Testing a local energy checked on a grid for a linear rotor in an axial field

(a) A linear rotor has H = L² + V with V = −6 cos θ − 2 cos²θ, in units of its rotational constant. E₀ is its lowest energy. The ground state has no node, so work among functions of θ alone. Here ∇²ψ = ψ″ + ψ′ cot θ, with weight sin θ. With c = cos θ ∈ [−1, 1], V = −2c² − 6c. Let C be the least value of Hξ/ξ at c = −1/2, 0 and 1/2, where ξ > 0 has −ξ′/ξ = (1 − 2c) sin θ. Prove or refute the claim E₀ ≥ C.
(b) As in (a), with V = −6 cos θ − 6 cos²θ (which becomes −6c² − 6c).
(c) As in (a), with V = −6 cos θ − 10 cos²θ (which becomes −10c² − 6c).

Bounds are rounded outwards (lower ones down, upper ones up). Gaps and percentages come from the rounded numbers as printed.

(a) The local energy is −2c² − 6c + (−6c² + 2c + 2) − (−4c⁴ + 4c³ + 3c² − 4c + 1) = 4c⁴ − 4c³ − 11c² + 1, with the values
  c = −1/2: 1/4 + 1/2 − 11/4 + 1 = −1
  c = 0: 1
  c = 1/2: 1/4 − 1/2 − 11/4 + 1 = −2
so C = −2. But as c → 1 it tends to 4 − 4 − 11 + 1 = −10, which is lower, so Barta's inequality with ξ does not give C.

Take ψ = 1 + c, so that ψ′ = −sin θ. Averaging over the normalized measure, ⟨cⁿ⁺²⟩/⟨cⁿ⟩ = (n + 1)/(n + 3) and odd moments vanish, so ⟨c²⟩ = 1/3 and ⟨c⁴⟩ = 1/5. Then
  norm = ⟨c² + 2c + 1⟩ = 1/3 + 1 = 4/3
  kinetic = ⟨−c² + 1⟩ = −1/3 + 1 = 2/3
  potential = ⟨−2c⁴ − 10c³ − 14c² − 6c⟩ = −2/5 − 14/3 = −76/15
and E₀ ≤ (2/3 − 76/15)/(4/3) = −33/10 = −3.3. That is less than C, so the claim is false.

A valid lower bound. For real W(θ), integrating ‖ψ′ + Wψ‖² by parts gives H = A†A + U, with A = d/dθ + W and U = V + div W − W², where div W = W′ + W cot θ. As A†A ≥ 0, E₀ ≥ inf U, and a number lies under U if the difference can be written with no negative term. With W = (bc + a) sin θ, U = b²c⁴ + 2abc³ + (a² − b² + 3b − 2)c² + (−2ab + 2a − 6)c − a² − b, and inf U is largest near a = 2.06 and b = −0.198. For W = (41/20 − 3c/16) sin θ,
  div W = −9c²/16 + 41c/10 + 3/16 and W² = −9c⁴/256 + 123c³/160 − 26671c²/6400 − 123c/160 + 1681/400
  U = 9c⁴/256 − 123c³/160 + 10271c²/6400 − 181c/160 − 803/200
  U + 107/25 = (c − 3/5)²[(1 − c)(177/256 − 9c/256) + 37/1280] + (91/16000 − 17c/3200) ≥ 0
so E₀ ≥ −107/25 = −4.28.

So −4.28 ≤ E₀ ≤ −3.30, a gap of 26% of the zero-point energy (3.74). Numerically (uncertified) E₀ ≈ −4.257. On the same scale the lower bound misses it by 0.61%, and the upper by 26%. C = −2 lies above the numerical E₀ by 60% of that scale.

(b) The local energy is −6c² − 6c + (−6c² + 2c + 2) − (−4c⁴ + 4c³ + 3c² − 4c + 1) = 4c⁴ − 4c³ − 15c² + 1, with the values
  c = −1/2: 1/4 + 1/2 − 15/4 + 1 = −2
  c = 0: 1
  c = 1/2: 1/4 − 1/2 − 15/4 + 1 = −3
so C = −3. But as c → 1 it tends to 4 − 4 − 15 + 1 = −14, which is lower, so Barta's inequality with ξ does not give C.

Take ψ = 1 + 2c, so that ψ′ = −2 sin θ. Averaging over the normalized measure, ⟨cⁿ⁺²⟩/⟨cⁿ⟩ = (n + 1)/(n + 3) and odd moments vanish, so ⟨c²⟩ = 1/3 and ⟨c⁴⟩ = 1/5. Then
  norm = ⟨4c² + 4c + 1⟩ = 4/3 + 1 = 7/3
  kinetic = ⟨−4c² + 4⟩ = −4/3 + 4 = 8/3
  potential = ⟨−24c⁴ − 48c³ − 30c² − 6c⟩ = −24/5 − 10 = −74/5
and E₀ ≤ (8/3 − 74/5)/(7/3) = −26/5 = −5.2. That is less than C, so the claim is false.

A valid lower bound. With W = a sin θ, U = (a² − 6)c² + (2a − 6)c − a², and inf U is largest near a = 2.56. For W = (51/20) sin θ,
  div W = 51c/10 and W² = 2601/400 − 2601c²/400
  U = 201c²/400 − 9c/10 − 2601/400
  U + 2763/400 = 201c²/400 − 9c/10 + 81/200 = (1/2)(c − 9/10)² + c²/400 ≥ 0
so E₀ ≥ −2763/400 > −6.91.

So −6.91 ≤ E₀ ≤ −5.20, a gap of 33% of the zero-point energy (5.12). Numerically (uncertified) E₀ ≈ −6.883. On the same scale the lower bound misses it by 0.53%, and the upper by 33%. C = −3 lies above the numerical E₀ by 76% of that scale.

(c) The local energy is −10c² − 6c + (−6c² + 2c + 2) − (−4c⁴ + 4c³ + 3c² − 4c + 1) = 4c⁴ − 4c³ − 19c² + 1, with the values
  c = −1/2: 1/4 + 1/2 − 19/4 + 1 = −3
  c = 0: 1
  c = 1/2: 1/4 − 1/2 − 19/4 + 1 = −4
so C = −4. But as c → 1 it tends to 4 − 4 − 19 + 1 = −18, which is lower, so Barta's inequality with ξ does not give C.

Take ψ = 1 + 2c, so that ψ′ = −2 sin θ. Averaging over the normalized measure, ⟨cⁿ⁺²⟩/⟨cⁿ⟩ = (n + 1)/(n + 3) and odd moments vanish, so ⟨c²⟩ = 1/3 and ⟨c⁴⟩ = 1/5. Then
  norm = ⟨4c² + 4c + 1⟩ = 4/3 + 1 = 7/3
  kinetic = ⟨−4c² + 4⟩ = −4/3 + 4 = 8/3
  potential = ⟨−40c⁴ − 64c³ − 34c² − 6c⟩ = −8 − 34/3 = −58/3
and E₀ ≤ (8/3 − 58/3)/(7/3) = −50/7 < −7.14. That is less than C, so the claim is false.

A valid lower bound. With W = (bc + a) sin θ, U = b²c⁴ + 2abc³ + (a² − b² + 3b − 10)c² + (−2ab + 2a − 6)c − a² − b, and inf U is largest near a = 3.01 and b = 0.128. For W = (17c/120 + 3) sin θ,
  div W = 17c²/40 + 6c − 17/120 and W² = −289c⁴/14400 − 17c³/20 − 129311c²/14400 + 17c/20 + 9
  U = 289c⁴/14400 + 17c³/20 − 8569c²/14400 − 17c/20 − 1097/120
  U + 293/30 = (c − 5/6)²[(c + 1)(289c/14400 + 18649/21600) + 1/34560] + (6323/248832 − 3809c/155520) ≥ 0
so E₀ ≥ −293/30 > −9.77.

So −9.77 ≤ E₀ ≤ −7.14, a gap of 42% of the zero-point energy (6.27). Numerically (uncertified) E₀ ≈ −9.727. On the same scale the lower bound misses it by 0.69%, and the upper by 41%. C = −4 lies above the numerical E₀ by 91% of that scale.